A donor in a parabolic wire and a parallel magnetic field

The confinement has ω_x = 0.5 and ω_y = 1, and B = 1 lies along z. In effective atomic units and without spin, H = ½(p + A)² + 0.125x² + ½y² − 1/r, with A = (−(2/3)y, (1/3)x, 0). Enclose E, the lowest level with odd parity under (x, y) → (−x, −y) and odd parity under z → −z, in the 3D continuum.

Bounds, including intermediate ones, are rounded outwards (lower ones down, upper ones up). Gaps and percentages come from the printed numbers.

Expanded, H = H₀ − 1/r with H₀ = ½p² + (13/72)x² + (13/18)y² + (1/3)x p_y − (2/3)y p_x. Its normal modes have Ω⁴ − 2.25Ω² + 0.25 = 0, or Ω = 0.3424 and 1.460, with one quantum of 0.3424 for the odd parity, and motion along z is free. So its spectrum in the sector starts at E₀ ≈ 1.244.

By the diamagnetic inequality in the half-space z > 0, 0.195(p + A)² − 1/r ≥ −0.125/0.39. The rest of H is at least 0.9586, so E ≥ 0.6380. Giving 0.12p² to the attraction puts its level n = 3 at −(1/18)/0.24. Then H₀ − 0.12p² has Ω⁴ − (109/60)Ω² + 0.10671 = 0, or Ω = 0.24652 and 1.3251, with one quantum of 0.24652 for the odd parity, so it's at least 1.0323. Together, E ≥ 0.8008. From above, the trial function r² e^(−λr) with nℓ, m = 3d, −1 has ⟨H⟩ = 0.5λ² − (1/3)λ − 0.5 + (65/18)/λ², and λ = 1.7 gives E ≤ 1.6279.

To prove E ≥ ε, show that H − ε has no negative eigenvalue. For a share t of the kinetic energy, write H − ε = [t(p² + λ²)/2 − 1/r] + W. The bracket is diagonal in the Sturmians, which are Coulomb functions with the common exponent λ and ⟨1/r⟩ = 1. Its entries are tλn − 1, with n = radial nodes + ℓ + 1, so only the first few are negative. If W ≥ 0, then W ≥ WP(PWP)⁻¹PW for any projector P (Aronszajn), and with P on a few Sturmians that leaves a finite matrix.

Now P takes all Sturmians with n ≤ N. The upper bound is Rayleigh–Ritz's in the same shells, with its own λ, and both are checked in interval arithmetic.
N | functions | λ | t | lower | upper | gap/binding | seconds, given λ
3 | 2 | 1.9 | 0.15 | 0.84 | 1.51 | 2.9 | 0.03
4 | 4 | 1.5 | 0.19 | 0.86 | 1.40 | 2.4 | 0.04
5 | 10 | 2 | 0.12 | 0.90 | 1.18 | 1.2 | 0.03
7 | 28 | 2.5 | 0.075 | 0.942 | 1.078 | 0.60 | 0.03
9 | 60 | 2.5 | 0.068 | 0.974 | 1.045 | 0.31 | 0.05
12 | 140 | 2.5 | 0.063 | 0.992 | 1.027 | 0.15 | 0.1
16 | 336 | 2.5 | 0.059 | 1.0066 | 1.0174 | 0.047 | 0.6
18 | 480 | 2.5 | 0.059 | 1.0100 | 1.0159 | 0.026 | 1
With E₀ ≈ 1.24376, the binding energy obeys 0.2278 ≤ E₀ − E ≤ 0.2338, and relative gaps use its lower end. The earlier lower bounds fall short of the best upper one by 166% (diamagnetic inequality) and 94% (shared kinetic energy).

Keeping only the lowest angular momenta, at N = 12 and the same λ, with t searched afresh:
max ℓ | its weight in ψ at N = 18 (uncertified) | lower | upper
2 | 0.5855 | 0.87 | 1.36
4 | 0.2676 | 0.926 | 1.14
6 | 0.0978 | 0.960 | 1.068
8 | 0.0335 | 0.980 | 1.040

The best Ritz function's moments (uncertified), with the first trial's in brackets, are ⟨1/r⟩ ≈ 0.353 (0.567), ⟨x²⟩ ≈ 1.96 (1.38), ⟨y²⟩ ≈ 0.614 (1.38), ⟨z²⟩ ≈ 9.89 (2.08) and ⟨L_z⟩ ≈ −0.884 (−1.00).

Other levels, bounded the same way:
sector | level | lower | upper | level − E ≥ | ≤
even m, even in z | 1 | −0.07600 | −0.07599 | −1.09190 | −1.08599
even m, odd in z | 1 | 0.6116 | 0.6146 | −0.4043 | −0.3954
odd m, even in z | 1 | 0.69981 | 0.69990 | −0.31609 | −0.31010

Varying a factor on the confining frequencies:
factor | E₀ | binding at least | at most
0.3 | 0.5910 | 0.2054 | 0.2079
0.7 | 0.9203 | 0.2167 | 0.2231
1 | 1.244 | 0.2278 | 0.2338